Gap of a frustration-free condensate with 3 modes

N bosons with annihilators a, b, c have the Hamiltonian H/N, where H = B₁†B₁ + B₂†B₂ + B₃†B₃ + B₄†B₄ + B₅†B₅ + B₆†B₆ and
B₁ = a² − 2ac
B₂ = ab − ac
B₃ = ab − 2c²
B₄ = ac − 2b²
B₅ = ac − 2c²
B₆ = b² − bc
Bound the least nonzero level Δ as N → ∞.

All bounds are rounded outwards (lower ones down, upper ones up). The percentage width comes from the printed bounds.

H is a sum of positive terms hᵢⱼ, one for each pair of particles. On monomials in the creation operators it acts by differentiation, and is an integer matrix. Two particles: H = [[2,0,−2,0,0,0], [0,2,−1,0,0,−4], [−4,−1,7,−4,0,−4], [0,0,−2,10,−1,0], [0,0,0,−2,1,0], [0,−2,−2,0,0,16]] on a²,ab,ac,b²,bc,c². So a pair term has norm at most 17.332.

Upper bounds. A condensate φ on which every B vanishes has zero energy. Move one boson to an eigenvector of the weighted sum of ∇B∇Bᵀ/|φ|². That state is an eigenstate of H/N up to an error of order 1/√N, so each nonzero eigenvalue x is at least Δ. For example, by amplitudes a:b:c,
2:1:1 has [[7,−2,−12], [−2,25,−21], [−12,−21,45]]/6, x(6x² − 77x + 171) = 0, so Δ ≤ (77 − 5√73)/12 ≤ 2.8567.

Lower bounds. H² sums products of pair terms that coincide (≥ 0), share one particle (T) or are disjoint (R ≥ 0). If T + tR ≥ κH for n particles and some fixed t, averaging over the n-subsets of N particles gives T + tR(n − 3)/(N − 3) ≥ κH(N − 2)/(n − 2). For large N the left side is at most H², so Δ ≥ κ/(n − 2). For n = 3, κ is the least generalized eigenvalue away from the zero mode. On the class of connected states on which H acts:
a³,a²b,a²c,ab²,abc,ac²,b³,b²c,bc²,c³: H = [[6,0,−4,0,0,0,0,0,0,0], [0,6,−2,0,−2,−4,0,0,0,0], [−12,−2,16,−4,0,−8,0,0,0,0], [0,0,−4,14,−2,0,0,0,−4,0], [0,−4,0,−4,10,−2,−12,0,−4,−12], [0,−4,−8,0,−1,30,0,−4,0,−12], [0,0,0,0,−2,0,30,−2,0,0], [0,0,0,0,0,−4,−6,12,−2,0], [0,0,0,−4,−2,0,0,−2,18,0], [0,0,0,0,−2,−4,0,0,0,48]], T = [[48,4,−52,8,0,24,0,0,0,0], [12,26,−10,8,−10,−56,0,16,0,72], [−156,−10,228,−52,14,−236,0,24,16,72], [24,8,−52,100,−28,28,12,8,−52,24], [0,−20,28,−56,84,−14,−276,28,−8,−468], [72,−56,−236,28,−7,626,36,−100,4,−660], [0,0,0,4,−46,12,606,−62,4,24], [0,16,24,8,14,−100,−186,60,−38,24], [0,0,16,−52,−4,4,12,−38,74,24], [0,24,24,8,−78,−220,24,8,8,1560]], κ = −0.6982
That proves nothing.

Lower bounds on Δ as n grows. Knabe's version uses only the n-particle gap ε and the pair term's norm, and the other columns are κ/(n − 2):
n | largest matrix | gap ε of H ≥ | Knabe (ε − 17.332)/(n − 2) | t = 0 | t = 1 | t = 100 | seconds
3 | 10 | 3.701 | none | fails (≈ −0.70) | fails (≈ −0.70) | fails (≈ −0.70) | 0.01
4 | 15 | 6.367 | none | 0.778 | 1.17 | 2.75 | 0.02
5 | 21 | 9.244 | none | 1.22 | 1.60 | 2.809 | 0.03
7 | 36 | 15.14 | none | 1.53 | 2.00 | 2.835 | 0.03
10 | 66 | 23.88 | 0.8185 | 1.68 | 2.27 | 2.844 | 0.04
15 | 136 | 38.28 | 1.61 | 1.77 | 2.48 | 2.8498 | 0.1
25 | 351 | 66.91 | 2.15 | 1.82 | 2.63 | 2.8529 | 0.6

So 2.8529 ≤ Δ ≤ 2.8567, a width of 0.13% of the upper bound. A worst state (uncertified) at n = 25, t = 100 has mean composition 65:18:17%, against 67:17:17% (100% in all before rounding) for the best condensate above.